Free energy of the spin-½ anisotropic XY antiferromagnet in a field on the rutile net with two types of bond at T = 6

The infinite rutile net has sites A to F in each cell (x,y,z). With a bare letter meaning cell 0, the bonds of type 1 are the translates of A–D, A–D(0,0,−1), A–E, A–E(0,0,−1), B–F, B–F(0,0,−1), C–F and C–F(0,0,−1); those of type 2 are the translates of A–B(1,0,0), A–C(0,−1,0), D–F(1,−1,0) and E–F. Each site has Pauli matrices X, Y, Z, and H is the sum of 2 XᵢXⱼ + YᵢYⱼ over bonds of type 1, 4 XᵢXⱼ + 2 YᵢYⱼ over bonds of type 2 and −2 Zᵢ over sites. Bound f = −T ln tr e^(−H/T) per site.

Bounds are rounded outwards (lower ones down, upper ones up). Gaps and their scale Δ come from the printed numbers, and Δ is rounded up.

Cover the lattice with copies of a tile of N sites. The product of their Gibbs states gives Nf ≤ −T ln tr e^(−H_tile/T) + ⟨cut bonds⟩ (Gibbs–Bogoliubov). For a lower bound, put bonds related by H's symmetries in one class, and divide each coupling in the tile by the share of its class that the tiles keep. H is then the mean of that tiling's symmetric images, and as f is concave in H, Nf is at least the scaled tile's free energy.

The tile 1 = C(0,−1,0), 2 = A, 3 = E, 4 = F, 5 = B(1,0,0), 6 = D(−1,1,0) has the trace e^(3.69) + e^(3.48) + e^(2.93) + e^(2.72) + e^(2.68) + … ≈ 240.74, and the cut bonds average zero, so f ≤ −5.4837. Scaling 2–3 by 8 makes the trace e^(6.27) + e^(6.13) + e^(5.55) + e^(5.40) + e^(5.15) + … ≈ 2429.3, so f ≥ −7.7954.

Now order the sites by z, then y, then x, then letter. Give each a shield, a few earlier sites, and let h be its bonds to earlier sites plus its field. By strong subadditivity, f is at least the mean over sites of ⟨h⟩ − T[S(site and shield) − S(shield)]. Each term alone is at least −T ln λmax(R), where R is e^(−h/T) traced over the site.
A has the earlier neighbours C(0,−1,0), E(0,0,−1), D(0,0,−1), and R has eigenvalues 2.244, 2.255, 2.669, 2.775, 2.821, 2.954, 4.474, 4.492. Its shield then grows by F(1,−1,0).
B has the earlier neighbours A(−1,0,0), F(0,0,−1), and R has eigenvalues 2.264, 2.513, 3.285, 3.534. Its shield then grows by A, C(−1,0,0).
C has the earlier neighbour F(0,0,−1), and R has eigenvalues 2.244, 2.269. Its shield then grows by D(0,1,−1), E(0,1,−1), B.
D has the earlier neighbours A, F(1,−1,0), and R has eigenvalues 2.264, 2.513, 3.285, 3.534. Its shield then grows by F(0,−1,0), C.
E has the earlier neighbour A, and R has eigenvalues 2.244, 2.269. Its shield then grows by C, B, D.
F has the earlier neighbours E, C, B, and R has eigenvalues 2.244, 2.255, 2.669, 2.775, 2.821, 2.954, 4.474, 4.492. Its shield then grows by C(−1,0,0).
So −ln(4.492 × 3.534 × 2.269 × 3.534 × 2.269 × 4.492) gives f ≥ −7.17. The Markov entropy decomposition instead minimizes that mean over density matrices that agree wherever their images under H's symmetries overlap, with shields grown to k sites. Its gap to the best tiling's f ≤ −5.4837 is given relative to Δ = 2.10, the most that the best lower bound lets f lie below −T ln 2.
k | unknown averages | f ≥ | gap/Δ | time
1 | 56 | −6.6236 | 54% | 0.4 s
2 | 66 | −6.5031 | 49% | 0.3 s
3 | 131 | −6.4028 | 44% | 0.5 s
4 | 1006 | −6.2563 | 37% | 6 s

These are some uncertified averages in the density matrices that attain those bounds.
average | k = 1 | k = 2 | k = 4
⟨XX⟩ on A, D | −0.645 | −0.639 | −0.578
⟨YY⟩ on A, D | −0.131 | −0.094 | −0.104
⟨XX⟩ on A, B(1,0,0) | −0.674 | −0.679 | −0.704
⟨YY⟩ on A, B(1,0,0) | −0.189 | −0.209 | −0.186
⟨Z⟩ on A | 0.149 | 0.139 | 0.145
⟨Z⟩ on B | 0.208 | 0.215 | 0.221
⟨XX⟩ on C(0,−1,0), E(0,0,−1) | 0.862 | 0.628 | 0.497
⟨XX⟩ on E(0,0,−1), D(0,0,−1) | 0.882 | 0.897 | 0.478
⟨XX⟩ on A(−1,0,0), F(0,0,−1) | 0.889 | 0.884 | 0.703

With translations as the only lattice symmetry, k = 3 gives −6.4898. For comparison, the high-temperature series −T ln 2 − 12T⁻¹ + 82T⁻³ is no bound. It is set beside the bounds on f here.
T | k = 3 ≥ | tiles ≤ | series
24 | −17.225 | −17.010 | −17.130
12 | −9.486 | −9.046 | −9.270
6 | −6.403 | −5.483 | −5.779
3 | −5.770 | −4.165 | −3.042
3/2 | −5.797 | −3.795 | 15.257